Stretching zero-point energy of 2-fluoropropionitrile

Consider the 8 bonds of 2-fluoropropionitrile (SMILES CC(F)C#N), leaving out all other motion: 1 is C–F (1.382 Å, a = 2.01 Å⁻¹); 2 is C–C (1.478 Å, a = 1.88 Å⁻¹); 3 is C–N (1.158 Å, a = 2.15 Å⁻¹); 4 is C–C (1.521 Å, a = 1.78 Å⁻¹); 5 is C–H (1.105 Å, a = 1.96 Å⁻¹); 6 is C–H (1.100 Å, a = 1.92 Å⁻¹); 7 is C–H (1.100 Å, a = 1.92 Å⁻¹); 8 is C–H (1.100 Å, a = 1.92 Å⁻¹). With Δrᵢ a bond's extension and aᵢ its Morse parameter, let xᵢ = aᵢΔrᵢ ∈ ℝ, pᵢ = −i∂/∂xᵢ and yᵢ = 1 − exp(−xᵢ). Wilson's kinetic matrix and B3LYP/def2-SVP force constants, rounded and without couplings under 0.4%, give symmetric matrices g and f. In cm⁻¹, H = p·gp + y·fy, with

p·gp = 9.26p₁² + 9.93p₂² + 12.06p₃² + 8.902p₄² + 69.65p₅² + 66.84(p₆² + p₇² + p₈²) − 3.426p₁p₂ − 3.4p₁p₄ − 3.351(p₁p₅ + p₆p₇) − 11.36p₂p₃ − 3.575p₂p₄ − 3.115p₂p₅ − 3.452p₄p₅ − 3.389p₄p₆ − 3.315p₄p₇ − 3.15p₄p₈ − 3.361p₆p₈ − 3.37p₇p₈,
y·fy = 35890y₁² + 34720y₂² + 109700y₃² + 35900y₄² + 33650y₅² + 36600y₆² + 36720y₇² + 36660y₈² + 7764y₁y₂ + 4939y₁y₄ + 2842y₁y₅ + 4075y₂y₄ + 1903y₂y₅ + 1287y₄y₅ + 526.8y₄y₆ + 776.1y₄y₇ + 659.8y₄y₈.

Bound its lowest eigenvalue E. All claims are about this model, not about experiment.

Bounds, including any figure marked "at least", are rounded outwards (lower ones down, upper ones up); within lower bounds, ε and d·η/2 are rounded up, and the bonds' energies down. The percentages below come from the printed numbers.

Uncoupled, each bond would be a Morse oscillator with energy √(gᵢᵢfᵢᵢ) − gᵢᵢ/4, in all 574.176 + 584.688 + 1147.195 + 563.090 + 1513.510 + 1547.369 + 1549.931 + 1548.651 = 9028.610. Since |2gᵢⱼpᵢpⱼ| ≤ ε(gᵢᵢpᵢ² + gⱼⱼpⱼ²) for ε = |gᵢⱼ|/√(gᵢᵢgⱼⱼ), and likewise for f, paying for the cross terms leaves the shares (0.567, 0.05, 0.48, 0.348, 0.804, 0.878, 0.88, 0.883) of the gᵢᵢ and (0.78, 0.804, 1, 0.825, 0.912, 0.992, 0.989, 0.99) of the fᵢᵢ. So E ≥ 382.06 + 117.6 + 795.44 + 302.13 + 1296.92 + 1445.02 + 1446.82 + 1448.81 = 7234.8, and with one quantum in bond 2 the next level is at least 7469.26.

Completing a square with any vector field F(x) gives p·gp ≥ div F − F·g⁻¹F. Take F = N(y − η) for a matrix N with diagonal d, so that div F = Σdᵢ(1 − yᵢ), and put η = f⁻¹d/2. What remains is a quadratic form, and

E ≥ tr N − d·η/2 whenever f − Nᵀg⁻¹N ⪰ 0.

For N = diag(431.3, 254, 788.6, 332.3, 1424.9, 1478.7, 1483.3, 1483.8) that matrix has the pivots 13300, 24500, 24400, 19300, 2390, 3100, 2290, 1.34, and E ≥ 7676.9 − 62.99. The choice N = √(gf) makes the matrix vanish. Its trace is half the sum of the harmonic frequencies 846.3, 1110.6, 1198.6, 2395.2, 3052.0, 3058.6, 3168.3, 3171.4, which before their rounding is at least 9000.54. It has d = (562.61, 533.68, 1130.53, 550.14, 1529.30, 1563.48, 1566.03, 1564.79) and η = (0.00589, 0.00607, 0.00515, 0.00593, 0.0222, 0.0213, 0.0213, 0.0213), whose unrounded values give d·η/2 ≤ 74.76.

From above, take the product of exp(−bᵢ(1 − mᵢ)xᵢ + bᵢyᵢ), with b = (62.26, 59.13, 95.37, 63.5, 21.98, 23.4, 23.44, 23.42) and means ⟨y⟩ = m = (0.006, 0.00682, 0.00524, 0.00609, 0.0222, 0.0213, 0.0213, 0.0213). Its energy is 4477.63 (kinetic) + 4477.61 (variances) + 75.49 (m·fm). Ritz's method multiplies it by polynomials in y. Each distance below is to the best opposite bound, 8925.78 or 8926.18, relative to the anharmonic correction 74.76.

method | bound | distance | time
N diagonal | ≥ 7613.91 | 1760% | 40 ms
N on bonds that meet (34 entries) | ≥ 8903.5 | 30% | 80 ms
N full (64 entries) | ≥ 8925.78 | 0.54% | 30 ms
degree 0 (1 function) | ≤ 9030.8 | 140% | 40 ms
degree 2 (45 functions) | ≤ 8934.7 | 12% | 60 ms
degree 4 (495 functions) | ≤ 8926.9 | 1.5% | 70 ms
degree 6 (3003 functions) | ≤ 8926.18 | 0.54% | 200 ms

Temple's inequality cannot start, since 7469.26 is 1460 below the trial energy. So 8925.78 ≤ E ≤ 8926.18 for 2-fluoropropionitrile, and the uncoupled value is too high by at least 100.

Forcing some entries of N to zero, and maximizing its trace again, shows what the 5 kinds of pair with the largest |NᵢⱼNⱼᵢ| are worth; the loss is the fall in the lower bound. Couplings are relative to the geometric mean of the diagonal, and the correlation of the y's is the Ritz state's.

pairs | bonds | in g | in f | correlation | loss
(2,3) | C–C, C–N | −0.519 | 0 | −0.266 | 440
(2,4) | C–C, C–C | −0.190 | 0.058 | −0.134 | 79
(1,4) | C–F, C–C | −0.187 | 0.069 | −0.129 | 79
(1,2) | C–F, C–C | −0.179 | 0.110 | −0.154 | 42
(4,6) | C–C, C–H | −0.069 | 0.007 | −0.035 | 44

For other masses, recalculate the full N, and the Ritz value at degree 6 with b and m adapted to the new g. A deuteron on bond 5 makes g₅₅ = 37.55 and 8523.16 ≤ E ≤ 8523.57. A deuteron on bond 6 makes g₆₆ = 36.03 and 8516.57 ≤ E ≤ 8516.97. A deuteron on bond 7 makes g₇₇ = 36.03 and 8515.90 ≤ E ≤ 8516.29. A deuteron on bond 8 makes g₈₈ = 36.03 and 8516.32 ≤ E ≤ 8516.72. In this model deuterium therefore prefers bond 7 (C–H), by at least 0.030 cm⁻¹.

Gaps and ratios use the printed bounds unless stated. Intermediate decimals and uncertified values are each rounded from full precision. The final lower bound is that of the full N, kept to eight decimals.